Energy bounds for the spin-3/2 Heisenberg chain with bonds from the substitution A → AAAB, B → AA

An infinite chain has spins Sₙ of length 3/2 (ħ = 1). A bond of type A adds −Sₙ·Sₙ₊₁ to H, and one of type B adds Sₙ·Sₙ₊₁. The letters are those of the infinite word that A → AAAB, B → AA generates. Bound the ground-state energy per site, e.

Bounds are rounded outwards (lower ones down, upper ones up). Gaps come from the printed bounds.

The word begins AAABAAABAAABAAAAABAAABAA. The letter counts transform by [[3, 2], [1, 0]], with leading eigenvalue (3 + √17)/2, so A and B have frequencies (−1 + √17)/4 and (5 − √17)/4. Counting longer words in the substituted ones gives theirs likewise. Share each term equally among the windows of three spins that hold it. H is the sum of the windows' operators, so e is at least the mean of their lowest levels.

bonds | frequency | operator | lowest level
AA | (−3 + √17)/2 | −0.5 S₁·S₂ − 0.5 S₂·S₃ | −2.25
AB | (5 − √17)/4 | −0.5 S₁·S₂ + 0.5 S₂·S₃ | −2.7156
BA | (5 − √17)/4 | 0.5 S₁·S₂ − 0.5 S₂·S₃ | −2.7156

So e ≥ −2.4542.

On four spins equal shares give −2.4373. Shares may depend on the word, if they still add up along the chain. These optimized and rounded ones do better:

bonds | frequency | operator | lowest level
AAA | (−11 + 3√17)/4 | −0.25 S₁·S₂ − 0.5 S₂·S₃ − 0.25 S₃·S₄ | −2.25
AAB | (5 − √17)/4 | −0.25 S₁·S₂ − 0.75 S₂·S₃ + 0.5 S₃·S₄ | −3.7803
ABA | (5 − √17)/4 | 0 | 0
BAA | (5 − √17)/4 | 0.5 S₁·S₂ − 0.75 S₂·S₃ − 0.25 S₃·S₄ | −3.7803

So e ≥ −2.4278.

From above, cut the chain into blocks in symmetrized ground states, so that cut bonds average to zero. For example, open blocks have ground energies −2.250 for A, −3.750 for B, −6.750 for AAA, −7.603 for AAB and −7.606 for ABA. Optimized cuts give e ≤ −1.453 for blocks of up to 2 spins, −1.874 for 4, −2.050 for 6 and −2.136 for 8. With up to six, the main blocks are AABAA (44% of the spins), BAAAB (31%) and BAAAA (12%). After 5 substitutions A and B become blocks of 634 and 356 spins that tile the chain with the frequencies of A and B. On them, matrix-product states of bond dimension 16 have energies of at most −1508.59 and −846.50, so the mean energy over the mean length gives e ≤ −2.379.

In the optimized lower bounds below, each window may pass to the next any operator on their common spins, which can beat the shares printed above. A gap is the distance to −2.379, as a fraction of |e| ≈ 2.379.

spins | words | equal shares | gap | optimized | gap | time
3 | 3 | −2.4542 | 3.2% | −2.4542 | 3.2% | 0.2 s
4 | 4 | −2.4373 | 2.5% | −2.4275 | 2.0% | 0.5 s
5 | 5 | −2.422 | 1.8% | −2.410 | 1.3% | 2 s

Hence −2.410 ≤ e ≤ −2.379. The lower bound comes from the optimized windows of five spins in this table, by a separate certificate that is not printed.